Quantum bond vibrations in a C₁₃H₉ skeleton with one five-membered ring and two six-membered rings

In a Su–Schrieffer–Heeger model without Coulomb terms, 13 π electrons in all, each of spin ½, move on 13 carbon atoms, bonded along 1–2–3–4–5–6–7–8–9–10–11–12–13–8, 1–5, 4–9. The one-electron matrix h has −t on each of the 15 bonds, and each t is the coordinate of its own untruncated oscillator, with the potential (t − 1)²/κ and the quantum ω. In units of an unstrained bond's hopping, κ = 0.4 and ω = 0.05. Enclose the ground energy E, counted from the free oscillators' zero-point energy.

Bounds are rounded outwards (lower ones down, upper ones up), and both terms of a bond's energy are rounded so as to lower it. The tables' gaps come from the printed numbers.

At t = 1, det(x + h) = (x − 1)(x + 1)(x¹¹ − 14x⁹ + 70x⁷ − 2x⁶ − 154x⁵ + 14x⁴ + 144x³ − 26x² − 41x + 12). The occupied Hückel levels are −2.448, −1.945, −1.473, −1.203, −1.000, −0.548, −0.356, the last singly, which give −17.590. A Lewis structure that doubles 1–5, 3–4, 6–7, 8–13, 9–10, 11–12, at t = 1.4, gives E ≤ −6·2.4 = −14.4.

At any geometry the electrons' energy is at least −tr|X|, with X = h − μ, and tr|X| ≤ tr(A + XA⁻¹X)/2 for every matrix A > 0. That is quadratic in the t's, so H lies above a set of softened harmonic oscillators. For μ = 0 and a diagonal A, each atom adds −A/2. A bond gains −ct², with c the mean of 1/A on its two atoms, and its ground energy is −c/(1 − κc) + (ω/2)(√(1 − κc) − 1).
A = 1.9, as in McClelland's bound, gives E ≥ −13·0.95 − 15(0.6667 + 0.0028) = −22.3925. Better, take A = 1.8 on the nine atoms with two bonds and 2.2 on the four atoms with three bonds:
six bonds of type 2–2: c = 5/9, 1 − κc = 7/9, energy −0.7143 − 0.003
six bonds of type 2–3: c = 50/99, 1 − κc = 79/99, energy −0.633 − 0.0027
three bonds of type 3–3: c = 5/11, 1 − κc = 9/11, energy −0.5556 − 0.0024
So E ≥ −(9·1.8 + 4·2.2)/2 − 6·0.7173 − 6·0.6357 − 3·0.558 = −22.292.

From above, relaxing the bonds to t = 1 + κp, with p the bond order, moves the levels to −2.99, −2.41, −1.84, −1.49, −1.24, −0.71, −0.42, at an elastic cost of 2.109. From the unrounded levels, that determinant gives E ≤ −19.694, and mixing in states with one phonon and one electron–hole pair gives E ≤ −19.714 (30 ms). The tables give upper minus lower bound relative to the upper bound's gain over Hückel, here 2.124. The choice A = |X|, with μ at the Fermi level, makes the inequality exact at one geometry, but here μ lies on the half-filled level, so |X| is singular. The first two rows are worked above, and the last bound is a separate certificate with a full matrix A.
A | E ≥ | gap
a number | −22.3925 | 126%
by number of bonds | −22.292 | 121%
optimized (50 ms) | −19.893 | 8.4%

The optimized A leaves frequencies of 0.20, 0.40, 0.54, 0.62, 0.69, 0.71, 0.74, 0.79, 0.80, 0.81, 0.83, 0.86, 0.87, 0.87, 0.89 times ω. Against the determinant it loses 0.199, 44% of that in the potential's minimum and 56% in zero-point energy, while the phonon admixture gains 0.020. Uncertified:
bonds | relaxed t | mean t in the lower bound
1–2, 10–11 | 1.29 | 1.28
1–5 | 1.17 | 1.18
2–3 | 1.24 | 1.24
3–4, 4–5 | 1.22 | 1.21
4–9 | 1.19 | 1.19
5–6 | 1.24 | 1.23
6–7 | 1.27 | 1.28
7–8 | 1.22 | 1.22
8–9 | 1.20 | 1.20
8–13 | 1.21 | 1.22
9–10 | 1.23 | 1.23
11–12 | 1.23 | 1.24
12–13 | 1.29 | 1.29

one change | range of relaxed t | E ≥, optimized A | E ≤ | gap
ω = 0.03 | as above | −19.847 | −19.706 | 6.7%
ω = 0.3 | as above | −20.329 | −19.793 | 24%
ω = 0.5 | as above | −20.611 | −19.842 | 34%
ω = 1 | as above | −21.225 | −19.938 | 55%
κ = 0.1 | 1.04 to 1.07 | −18.190 | −18.121 | 13%
κ = 0.2 | 1.09 to 1.15 | −18.760 | −18.652 | 10%
κ = 0.3 | 1.13 to 1.22 | −19.327 | −19.183 | 9.0%
κ = 1.2 | 1.43 to 1.96 | −24.479 | −23.971 | 8.0%
κ = 1.5 | 1.51 to 2.24 | −26.224 | −25.577 | 8.1%